The form factor and mean inverse square radius of a valence electron in Hellmann's pseudopotential, for l = 2

One particle moves in the 3D continuum with H = −½∇² + V, where V = −1/r + exp(−r)/(2r). Its lowest state with angular momentum l = 2 is ψ, with energy E₀. Enclose the form factor F = ⟨sin(qr)/(qr)⟩ at q = 1/8 and the mean inverse square radius ⟨1/r²⟩, using trial functions that are r² exp(−κr) times a polynomial of n terms. Bounds are rounded outwards. Widths are taken from the printed bounds; other table entries, intermediate steps and diagnostics use unrounded values.

The bound τ is rounded up, except where it multiplies another number. The table's energies E and the margin after “within” are rounded up too.

The core term is positive, so V ≥ −1/r, and the second l = 2 level is at least that Coulomb problem's, β = −1/32.

Take the radial trial function φ = (1 − r/50)g, with g = r² exp(−3r/10). Averages over the density g²r² are [rᵏ exp(−μr)] = (243/6250000)(k + 6)!/(3/5 + μ)^(k + 7). Hφ = hg, with h = −1/(25r) − 49/1000 + 9r/10000 + (1/(2r) − 1/100) exp(−r). The squared norm is 1 − 7/15 + 14/225 = 134/225, while [(1 − r/50)h] ≈ −1/250 − 241/5000 + 329/15000 − 7/2500 + 729/5242880 − 2.085686×10⁻⁵ + 9.124875×10⁻⁷ ≈ −0.0329476 and [h²] ≈ 0.00182393. So E ≈ −0.055322, which before rounding leaves the variance σ² ≈ 2.0018×10⁻⁶. By Temple and Eckart, φ's angle to ψ has tan θ ≤ τ = σ/(β − E) = 0.0014148/0.024072 ≈ 0.0588.

Expanding ⟨ψ|A|φ⟩ about either state shows that their means differ by at most τ(Δ + Δ_ψ), where Δ and Δ_ψ are the standard deviations of A in φ and ψ. For A = sin(r/8)/(r/8), φ has ⟨A⟩ ≈ 0.7092 and ⟨A²⟩ ≈ 0.53709, so Δ = 0.1846. The gap limits ψ's spread: Aψ's excited part has the energy ½⟨A′²⟩, so Δ_ψ² ≤ ⟨A′²⟩/(2(β − E)) ≤ 0.2849², as |A′| ≤ 1/16. So ⟨A⟩ ≤ 0.7092 + 0.05877×(0.1846 + 0.2849) < 0.7369, and likewise ⟨A⟩ ≥ 0.681.

For A = 1/r², Hardy's inequality for l = 2 gives A ≤ 8T/25. For l = 2, the kinetic energy T obeys T/2 − 1/r ≥ −1/9, so T ≤ 2(H + 1/9). The error δ = φ − ψ cos θ has ‖δ‖² ≤ τ²/(1 + τ²) = 0.003443 and, by Temple, ⟨δ|H − E₀|δ⟩ = E − E₀ ≤ σ²/(β − E) = 8.32×10⁻⁵. So ⟨δ|T|δ⟩ ≤ 2(8.32×10⁻⁵ + 0.00344×0.05579) ≈ 0.000551. In φ, ⟨A⟩ = 189/13400 ≈ 0.01410, and since √⟨A⟩ is a norm, cos θ √⟨A⟩ in ψ is within 0.0133 of 0.1188. That gives [0.0111, 0.0175].

Each row takes the round κ with the least τ, in a range set by a numerical estimate of ⟨r⟩, with round coefficients up to n = 2 and Ritz vectors beyond, all evaluated in exact rationals. The times leave out the search:
n | κ | ms | E | σ | τ | F in φ | in ψ | ⟨1/r²⟩ in φ | in ψ
1 | 1/3 | 0.2 | −0.0553280 | 0.00189 | 0.0785 | 0.7185 | [0.681, 0.756] | 0.01481 | [0.0108, 0.0196]
2 | 3/10 | 0.8 | −0.0553224 | 0.00141 | 0.0588 | 0.7092 | [0.681, 0.737] | 0.01410 | [0.0111, 0.0175]
3 | 3/8 | 2 | −0.0553343 | 0.00137 | 0.0571 | 0.7159 | [0.689, 0.743] | 0.01451 | [0.0115, 0.0179]
4 | 2/5 | 3 | −0.0553368 | 0.000705 | 0.0293 | 0.7153 | [0.701, 0.730] | 0.01450 | [0.0129, 0.0162]
6 | 1/2 | 4 | −0.0553369 | 0.000249 | 0.0104 | 0.7154 | [0.7106, 0.7203] | 0.01450 | [0.0139, 0.0151]
8 | 1/2 | 7 | −0.0553371 | 1.20×10⁻⁵ | 0.000498 | 0.71536 | [0.71512, 0.71560] | 0.014497 | [0.014470, 0.014525]
12 | 1/2 | 14 | −0.0553371 | 2.65×10⁻⁶ | 0.000111 | 0.71536 | [0.71531, 0.71542] | 0.014497 | [0.014491, 0.014504]

The last intervals are 0.015% and 0.090% of their middles wide. Finite differences (uncertified) give F = 0.7154 and ⟨1/r²⟩ = 0.01450, and the rest of the spectrum from −0.0311, so β keeps 99% of the gap. The worked φ's true tan θ is 0.019, against 0.059. For F, the true Δ_ψ is 0.183, against the last row's bound of 0.285.